Anharmonic zero-point energy of FSI

In dimensionless normal coordinates q ∈ ℝ³, without rotational and Coriolis terms, model FSI by H = Σωᵢ(pᵢ² + qᵢ²)/2 + V₃ + V₄ + 0.03Σqᵢ⁶, with pᵢ = −i∂ᵢ. In cm⁻¹, ω₁ = 756 (S–F stretch), ω₂ = 373 (S–I stretch) and ω₃ = 198 (bend), and

V₃ = −46q₁³ + 7.7q₁²q₂ + 10q₁q₂² − 25q₁q₂q₃ + 13q₁q₃² − 13q₂³ − 11q₂²q₃ − 3.5q₃³,
V₄ = 3.7q₁⁴ − 2.9q₁²q₂² + 6.9q₁²q₂q₃ − 4.3q₁²q₃² + 0.73q₂⁴ + 0.88q₂²q₃² + 0.21q₃⁴.

These are the leading terms, rounded, of a fit to B3LYP/def2-TZVPP gradients, and the sextic wall is added by hand. Bound the lowest eigenvalue E. All claims are about this model, not about experiment.

Bounds, including any figure marked "at least", are rounded outwards (lower ones down, upper ones up), and the threshold for t is rounded up. Widths and percentages come from the printed numbers.

The wall is needed. Without it, the potential along q = t(1, 0, 1) is 477t² − 36.5t³ − 0.39t⁴, negative beyond t = 11.7, so a wave packet moved out there has arbitrarily low energy.

The harmonic ground state has energy 663.5, plus ¾(3.7 + 0.73 + 0.21) + ¼(−2.9 − 4.3 + 0.88) = 1.9 from V₄ and 0.16875 from the wall. So E ≤ 665.56875. At second order, V₃'s mean slopes lower this by 57.5²/1512 + 15.65²/746 + 10.75²/396 = 2.807, and its three-quantum states by 0.981 (0.700 from q₁³). The result, 661.781, is no bound.

For polynomials Wᵢ(q), ‖(∂ᵢ + Wᵢ)ψ‖² ≥ 0 says that pᵢ² ≥ ∂ᵢWᵢ − Wᵢ². So E ≥ L if the potential plus Σωᵢ(∂ᵢWᵢ − Wᵢ²)/2 − L is a sum of squares. A semidefinite program finds W and a Gram matrix of size 20, which are then made exact and checked. The slack is the distance from L to the best upper bound, 661.852, relative to the 3.72 by which the harmonic state lies above that.

terms in Wᵢ | coefficients | L | slack | time
linear | 12 | 487.7 | 4680% | 100 ms
linear, and qᵢ², qᵢ³ | 18 | 630.1 | 854% | 100 ms
any quadratic (without qᵢ³) | 30 | 583.6 | 2100% | 100 ms
cubic in qᵢ and one other mode | 48 | 653.4 | 227% | 100 ms
any cubic | 60 | 661.64 | 5.7% | 200 ms

Ritz's method gives E ≤ 662.80 with up to 2 quanta (10 states), 661.854 with up to 4 quanta (35 states) and 661.852 with up to 6 quanta (84 states). Up to 14 quanta change none of these digits.

The last certificate's largest terms are

W₁ ≈ 0.999q₁ − 0.06q₁² − 0.054 − 0.017q₂q₃ + 0.01q₃²
W₂ ≈ q₂ − 0.035q₂² − 0.027 − 0.023q₂q₃ − 0.021q₁q₃
W₃ ≈ 0.998q₃ − 0.039 + 0.026q₁q₃ − 0.021q₁q₂ − 0.017q₃²

To first order, −46q₁³ calls for 3·(−46)/2268 = −0.061 as the coefficient of q₁² in W₁; the optimum has −0.060. The dual program is a relaxation: it minimizes the energy over moments of q that obey just these inequalities. The next table gives the fall in L when one Wᵢ alone is kept linear, and uncertified moments for linear W / cubic W / the best Ritz state.

mode | loss | ⟨q⟩ | ⟨q²⟩ | ⟨q⁴⟩
1 (756) | 65 | 0.008 / 0.076 / 0.076 | 0.642 / 0.512 / 0.511 | 35.34 / 0.71 / 0.79
2 (373) | 18 | −0.028 / 0.041 / 0.041 | 0.769 / 0.504 / 0.503 | 22.09 / 0.76 / 0.76
3 (198) | 3.4 | 0.086 / 0.054 / 0.054 | 0.910 / 0.506 / 0.505 | 40.18 / 0.77 / 0.77

Of the first row's slack, the second row (one-mode terms) removes 82%, and the fourth (those and pairs of modes) 95%. For this model of FSI, 661.64 ≤ E ≤ 661.852, a width of 0.032% of E. The harmonic value 663.5 is too high by at least 1.6, and the second-order one is not excluded. With the wall raised from 0.03, the same methods give [661.91, 662.21] (width 0.30) at 0.09 and [662.66, 663.43] (width 0.77) at 0.3.

Gaps and ratios use the printed bounds unless stated. Intermediate decimals and uncertified values are each rounded from full precision. The final lower bound is the row 'any cubic', and needs its whole certificate, not just the terms printed.